Two electrons and a fixed charge of 1.5, lowest ³S state: bounding the mean square distance between the electrons from both sides by a moment bootstrap

Electrons 1 and 2 move around a fixed nucleus of charge 1.5. Their distances from it are a and b, and from each other u, and ∇ acts on the coordinates of both. E is the lowest level with orbital angular momentum 0 whose spatial wave function is antisymmetric in 1 and 2. In atomic units
  H = −∇²/2 + V, with V = −3/(2a) − 3/(2b) + 1/u.
Take it as known from a trial state that E ≤ −1.1776. The trial state's other means are not bounds, however. The task is to bound the mean square distance between the electrons in the exact state, without a basis set.

Use Hylleraas's coordinates s = a + b, t = a − b and u. Let p = ab, and let c = (a² + b² − u²)/(2ab) be the cosine of the angle at the nucleus. So V = 1/u − 3s/(2p), and the configurations are |t| ≤ u ≤ s. The lowest state is unique and has no nodes beyond those that its symmetry forces, so it is χ times a function of s, t and u that is even in t, where χ = st. As ∇²χ = 0, ∇²(χf) = χΔf, where Δf = ∇²f + 2∇χ·∇f/χ. Then
  |∇s|² = 2, |∇t|² = 2, |∇u|² = 2, ∇s·∇t = 0, ∇s·∇u = s(1 − c)/u, ∇t·∇u = t(1 + c)/u, Δs = 4/s + 2s/p, Δt = 4/t − 2t/p, Δu = 8/u.
The quantity to bound is the mean of O = u². In the trial state, which comes from a large variational calculation, this mean is about 63.9 (computed).

Let ψ be the lowest state, ⟨X⟩ the mean of X with weight |ψ|², and g = ∇ ln(ψ/χ). For any function f, ⟨f(H − E)⟩ = 0, which after integrating by parts reads
  ⟨f|g|²/2 + f(V − E) − Δf/4⟩ = 0.
For any vector field Y, integrating by parts gives
  ⟨Y·g + div Y/2⟩ = 0,
where div includes the weight |χ|², so that div(h∇v) = ∇h·∇v + hΔv. Here Y and ∇f must stay bounded near the charges, have no jumps, and grow at most like a power, so that no boundary term is left. The bootstrap keeps a few of these identities, forgets that they come from a wave function, and allows any probability distribution of the configuration and of g that satisfies them. The bound is the most extreme mean of any allowed distribution. An identity that this distribution already satisfies can't improve it alone. One that it violates may not either, if other distributions tie with it. To prove a bound, add the identities with multipliers, so that f and Y become sums, and κ multiplies the virial theorem, ⟨|g|²/2 − V′/2⟩ = 0, where V′ is the derivative of V with respect to a dilation, which multiplies each term by its degree in length. Completing the square in g gives
  ⟨f(V − E) − κV′/2 − Δf/4 + div Y/2 − |Y|²/(2(f + κ))⟩ ≤ 0, provided that f ≥ 0 and f + κ ≥ 0.
As f ≥ 0, this stays true with E raised to −1.1776. Call the function in these brackets U. Then if O + U ≥ C everywhere, ⟨O⟩ ≥ C, and if O − U ≤ C everywhere, ⟨O⟩ ≤ C. “Proved” means that this was verified rigorously for all configurations by Bernstein subdivision. Proved bounds are rounded outwards. Limits are for ε → 0⁺, and a vanishing probability can still add to a mean that is large there. The distributions are rounded, so they meet even the kept identities only to within about 3% of their terms.

Each round scans a list of 25 simple identities for single additions, taking each f with its matching Y. It also looks for groups, by adding all the identities up to some degree and, if they gain, dropping the least useful in turn. It sets aside additions that gain too little, are numerically doubtful, or would bring more than 8 new identities or 18 in all. Of the rest it keeps the one with the largest estimate of ln(old gap/new gap)/(n + 1), even if another has a better bound. Here n is the number of identities added, and the gap is to the trial state's mean of O. Any other additions shown are picked afterwards, and only if their bounds are worse and don't nearly tie. The tests on the distributions also come afterwards, and play no part in the choice.

First the lower bound. Start with (1) and (2):
  (1) f = 1: ⟨|g|²⟩/2 + ⟨1/u⟩ − 3⟨s/p⟩/2 − E = 0.
  (2) Y = ∇s: ⟨∇s·g⟩ + 2⟨1/s⟩ + ⟨s/p⟩ = 0.
With f = 1 and Y = 2∇s, ⟨O⟩ ≥ −1 is proved.

Round 1. Some of the candidate identities:
  (3) The virial theorem, from ⟨[H, G]⟩ = 0 for the generator G of dilations: ⟨|g|²⟩/2 + ⟨1/u⟩/2 − 3⟨s/p⟩/4 = 0.
  (4) Y = t∇t: ⟨t∇t·g⟩ + 3 − ⟨t²/p⟩ = 0.
  (5) f = s: ⟨s|g|²⟩/2 − ⟨1/s⟩ + ⟨s/u⟩ − ⟨s/p⟩/2 − 3⟨s²/p⟩/2 − E⟨s⟩ = 0.
  (6) Y = s∇s: ⟨s∇s·g⟩ + 3 + ⟨s²/p⟩ = 0.
  (7) Y = ∇u: ⟨∇u·g⟩ + 4⟨1/u⟩ = 0.
Adding identities to those kept so far would give (computed):
  (3): no gain (meaning under about 1% of what is left to gain)
  (7): ⟨O⟩ ≥ 5
  (3), (4), (5) and (6): ⟨O⟩ ≥ 19
Keep (3), (4), (5) and (6). Leaving one of them out would give, for example (computed):
  (4), (5) and (6) alone: ⟨O⟩ ≥ 14
  (3), (4) and (5) alone: ⟨O⟩ ≥ 13
With f = 28s, Y = (60 + 30s)∇s − 13t∇t and κ = 60, ⟨O⟩ ≥ 18 is proved.
One more round was tried, but did not end in a better proved bound.

Now the upper bound. Start with (1) and (2).
No bound is found with these alone, so the search first adds (4), (5), (8), (9) and (10):
  (8) f = su: ⟨su|g|²⟩/2 + ⟨s(c − 5)/u⟩/2 − ⟨u/s⟩ + ⟨s⟩ − ⟨su/p⟩/2 − 3⟨s²u/p⟩/2 − E⟨su⟩ = 0.
  (9) Y = su∇s: ⟨su∇s·g⟩ + ⟨s²(1 − c)/u⟩/2 + 3⟨u⟩ + ⟨s²u/p⟩ = 0.
  (10) Y = st∇t: ⟨st∇t·g⟩ + 3⟨s⟩ − ⟨st²/p⟩ = 0.
With f = 1900 + 70s + 30.66su and Y = (3000 + 26su)∇s + (−120t − 20st)∇t, ⟨O⟩ ≤ 490 is proved.
The allowed distribution with the largest ⟨O⟩ is about this one (computed), which no wave function has:
  probability 0.555 at s = 22.3, t = 21, u = 21 (in line on the same side of the nucleus), with g = −0.852∇s + 0.667∇t
  probability 0.37 at s = 21.52, t = 20.2, u = 20.2 (in line on the same side of the nucleus), with g = −0.855∇s + 0.664∇t
  probability 0.075 at s = 21.2, t = 20, u = 20 (in line on the same side of the nucleus), with g = −0.856∇s + 0.664∇t
  probability 43ε² at s = 1/ε + 100, t = 1/ε, u = 1/ε + 100 (electron 1 far away, in line on opposite sides of the nucleus), with g = −0.848∇s + 0.652∇t
  probability 28ε³ at s = 1/ε + ε, t = 1/ε, u = 1/ε (electron 2 at the nucleus, electron 1 far away, in line on the same side of the nucleus), with g = −0.848∇s + 0.652∇t
  probability 0.64ε² at s = 1/ε + ε, t = 0, u = ε (electrons 1 and 2 together, both far away), with g = 0
  probability 0.003ε² at s = ε + ε², t = ε, u = ε (both at the nucleus, in line on the same side of the nucleus), with g = −1.58∇s

Round 1. Some of the candidate identities, tested on this distribution with E = −1.1776:
  (7) as above.
    Here the left side is 1.33 + 0.19 ≈ 1.52.
  (11) Y = s∇u: ⟨s∇u·g⟩ + ⟨s(9 − c)/u⟩/2 = 0.
    Here the left side is 29.2 + 6.8 ≈ 36.0.
  (12) Y = u∇u: ⟨u∇u·g⟩ + 5 = 0.
    Here the left side is 27.5 + 5.0 ≈ 32.5.
  (3) as above.
    Here the left side is 1.17 + 0.02 − 1.19 ≈ 0.00.
  (13) f = u: ⟨u|g|²⟩/2 − 2⟨1/u⟩ + 1 − 3⟨su/p⟩/2 − E⟨u⟩ = 0.
    Here the left side is 24.2 − 0.10 + 1.0 − 49.1 + 24.3 ≈ 0.3.
  (14) Y = u∇s: ⟨u∇s·g⟩ + ⟨s(1 − c)/u⟩/2 + 2⟨u/s⟩ + ⟨su/p⟩ = 0.
    Here the left side is −35.2 + 0 + 1.9 + 32.7 ≈ −0.6.
Adding identities to those kept so far would give (computed):
  (7): ⟨O⟩ ≤ 370
  (11): ⟨O⟩ ≤ 330
  (12): ⟨O⟩ ≤ 350
  (3): no gain
  (13) and (14): ⟨O⟩ ≤ 470
  (11) and (12): ⟨O⟩ ≤ 240
Keep (11) and (12). With f = 164 + s + 39.33su and Y = (300 + 34su)∇s + (−30t − 25st)∇t + (80s − 73u)∇u, ⟨O⟩ ≤ 245 is proved.
The allowed distribution with the largest ⟨O⟩ is about this one (computed), which no wave function has:
  probability 0.691 at s = 10.34, t = 9.04, u = 9.75 (93° apart as seen from the nucleus), with g = −0.901∇s + 0.63∇t − 0.028∇u
  probability 0.16 at s = 21.41, t = 20.6, u = 21.41 (in line on opposite sides of the nucleus), with g = −0.872∇s + 0.639∇t − 0.0082∇u
  probability 0.13 at s = 29.6, t = 27, u = 27 (in line on the same side of the nucleus), with g = −0.869∇s + 0.657∇t − 0.013∇u
  probability 0.019 at s = 5, t = 0, u = 3 (74° apart as seen from the nucleus), with g = −1.07∇s − 0.24∇u
  probability 5.2ε³ at s = 1/ε + ε, t = 1/ε, u = 1/ε (electron 2 at the nucleus, electron 1 far away, in line on the same side of the nucleus), with g = −0.864∇s + 0.636∇t

Round 2. Some of the candidate identities, tested on this distribution with E = −1.1776:
  (6) as above.
    Here the left side is −26.0 + 3.0 + 23.5 ≈ 0.5.
  (15) Y = u²∇u: ⟨u²∇u·g⟩ + 6⟨u⟩ = 0.
    Here the left side is −41.4 + 82.4 ≈ 41.0.
  (16) f = t²: ⟨t²|g|²⟩/2 − 3 + ⟨t²/u⟩ + ⟨t²/p⟩ − 3⟨st²/p⟩/2 − E⟨t²⟩ = 0.
    Here the left side is 260 − 3 + 12 + 20 − 525 + 258 ≈ 22.
  (17) Y = t²∇u: ⟨t²∇u·g⟩ + ⟨t²(5 + c)/u⟩ = 0.
    Here the left side is −26.7 + 62.4 ≈ 35.7.
  (18) Y = su∇u: ⟨su∇u·g⟩ + ⟨s(11 − c)⟩/2 = 0.
    Here the left side is −31.9 + 79.8 ≈ 47.9.
  (3) as above.
    Here the left side is 1.21 + 0.04 − 1.24 ≈ 0.01.
Adding identities to those kept so far would give (computed):
  (6), (15), (16), (17) and (18): ⟨O⟩ ≤ 90
  (3): no gain
  (6): ⟨O⟩ ≤ 235
  (17): no gain
  (18): no gain
Keep (6), (15), (16), (17) and (18). Leaving one of them out would give, for example (computed):
  (6), (15), (16) and (17) alone: ⟨O⟩ ≤ 202
  (6), (15), (16) and (18) alone: ⟨O⟩ ≤ 121
With f = 2 + 54s + 28.2su + 3.9t² and Y = (40 + 67s + 27su)∇s + (−23t − 21.2st)∇t + (6s − 4.4u + 6.8su − 3.1t² − 3.7u²)∇u, ⟨O⟩ ≤ 91 is proved.

Round 3. Some of the candidate identities:
  (19) Y = t²∇s: ⟨t²∇s·g⟩ + 2⟨t²/s⟩ + ⟨st²/p⟩ = 0.
Adding identities to those kept so far would give (computed):
  (19): ⟨O⟩ ≤ 84.6
  (13) and (14): ⟨O⟩ ≤ 85.6
  (3): ⟨O⟩ ≤ 88.9
  (14): ⟨O⟩ ≤ 85.7
Keep (19). With f = 9.8 + 69s + 25.43su + 7.5t² and Y = (50 + 86s + 22.7su + 5t²)∇s + (−22.6t − 21.7st)∇t + (3s − 4.2u + 7su − 3.3t² − 3.6u²)∇u, ⟨O⟩ ≤ 86 is proved.
One more round was tried, but did not end in a better proved bound.

Together, 18 ≤ ⟨O⟩ ≤ 86.